Hydrogen in a hard sphere with an electric field and a magnetic field

In atomic units and without spin, H = ½(p + A)² − 1/r + 30z, with A = 5(−y, x, 0), in the continuum ball r < 1, with ψ = 0 at its wall. Enclose E, the lowest level with L_z = 0. Levels are counted within that sector.

Bounds are rounded outwards (lower ones and floors down, upper ones up). Gaps come from the printed numbers.

Split off U = 30z + 12.5(x² + y²), which is at least −30 in the ball. The rest, including 5L_z, separates, and local energies bound its first levels:
level | orbital | at least | with U = −30
1 | 1s | 2.37 | −27.63
2 | 2p | 8.22 | −21.78
3 | 3d | 14.96 | −15.04
4 | 2s | 16.57 | −13.43
5 | 4f | 22.89 | −7.11
6 | 3p | 27.47 | −2.53
7 | 5g | 32.03 | 2.03
8 | 4d | 39.31 | 9.31
9 | 3s | 40.86 | 10.86
10 | 6h | 42.37 | 12.37
11 | 5f | 52.39 | 22.39

Try f = (1 − r)Y(0, 0), where Y(ℓ, m) are normalized spherical harmonics with Condon–Shortley signs.
  zY(0, 0) = r[(√3/3)Y(1, 0)], and ⟨r⟩ = 1/2.
  (x² + y²)Y(0, 0) = r²[(2/3)Y(0, 0) − (2√5/15)Y(2, 0)], and ⟨r²⟩ = 2/7.
With ⟨½p²⟩ = 5 and ⟨1/r⟩ = 5/2, E ≤ 5 − 2.5 + 50/21 ≤ 4.89, and the variance is 98.48. Temple's bound E ≥ ⟨H⟩ − variance/(ρ − ⟨H⟩) needs a floor ρ under level 2 but above ⟨H⟩, and −21.78 is too low.

To raise it, replace U by sU − 30(1 − s), so that every level rises with s. A floor ρ for one level then stays valid at larger s. There, each negative root of (H − ρ)v = μ(H − ρ)²v in a basis gives a floor ρ + 1/μ for one of the levels below (Lehmann). With 105 polynomials, and each s chosen beforehand from their Ritz values:
s | floor used | new floors, from level 1 | seconds, given the matrices
0.25 | 22.39 for level 11 | −20.42, −14.08, −6.98, −5.38, 1.11, 5.33, 10.34, 17.30, 19.02, 20.74 | 0.008
0.45 | 17.30 for level 8 | −15.68, −8.29, −0.79, 0.91, 7.62, 11.54, 16.98 | 0.008
0.6 | 16.98 for level 7 | −12.57, −4.18, 3.53, 5.60, 12.43, 16.19 | 0.005
0.7 | 16.19 for level 6 | −10.66, −1.54, 6.24, 8.70, 15.57 | 0.004
0.9 | 15.57 for level 5 | −7.13, 3.50, 11.34, 14.74 | 0.004
1 | 14.74 for level 4 | −5.48, 5.91, 13.76 | 0.004
With ρ = 5.91 as the floor for level 2, the single function f gives E ≥ 4.881 − 98.48/1.029 ≥ −91. Three orthogonal functions, each normalized, do better:
function | row of H | row of H² | coefficient
(1 − r)Y(0, 0) | 4.88, 9.26, −1.29 | 122.30, 151.99, 56.23 | 5
r(1 − r)Y(1, 0) | 9.26, 10.83, 10.00 | 151.99, 384.83, 288.18 | −3
r²(1 − r)Y(2, 0) | −1.29, 10.00, 19.53 | 56.23, 288.18, 779.75 | 1
That mixture has ⟨H⟩ ≈ −111.7/35 ≈ −3.19, ⟨H²⟩ ≈ 1574.24/35 ≈ 44.98 and variance 34.8, so −7.1 ≤ E ≤ −3.1.

Lehmann's lower bound is Temple's for the best mixture. Here it and Ritz's upper bound use polynomials in r, x, y and z that vanish at the wall, and Δ ≈ 11.4 is the distance to level 2.
degree | functions | Lehmann from 5.91 | Ritz | gap/Δ | seconds, given the matrices
1 | 1 | −91 | 5 | 8.4 | 0.003
2 | 3 | −8.2 | −1.9 | 0.55 | 0.003
3 | 6 | −6.0 | −4.3 | 0.15 | 0.003
4 | 10 | −5.54 | −5.19 | 0.031 | 0.003
5 | 15 | −5.481 | −5.423 | 0.0051 | 0.003
7 | 28 | −5.47497 | −5.47403 | 8.2e-5 | 0.003
9 | 45 | −5.474876 | −5.474852 | 2.1e-6 | 0.004
11 | 66 | −5.47485868 | −5.47485816 | 4.6e-8 | 0.005
The first floor, −21.78, is below E itself.

The best function has ⟨z⟩ ≈ −0.508 (f has 0) and ⟨x² + y²⟩ ≈ 0.110 (f has 0.190), and its largest weights are 0.4237 on Y(1, 0), 0.3738 on Y(0, 0), 0.1618 on Y(2, 0), 0.0351 on Y(3, 0) and 0.0051 on Y(4, 0) (uncertified).

Scaling the applied fields:
factor | steps in s | level 2's floor before | after | lower | upper
0.1 | 1 | 5.22 | 8.20 | 2.2661 | 2.2662
0.3 | 3 | −0.78 | 8.03 | 1.4436 | 1.4438
0.7 | 5 | −12.78 | 6.20 | −1.9819 | −1.9818
1 | 6 | −21.78 | 5.91 | −5.4749 | −5.4748
1.3 | 7 | −30.78 | 1.39 | −9.4196 | −9.4195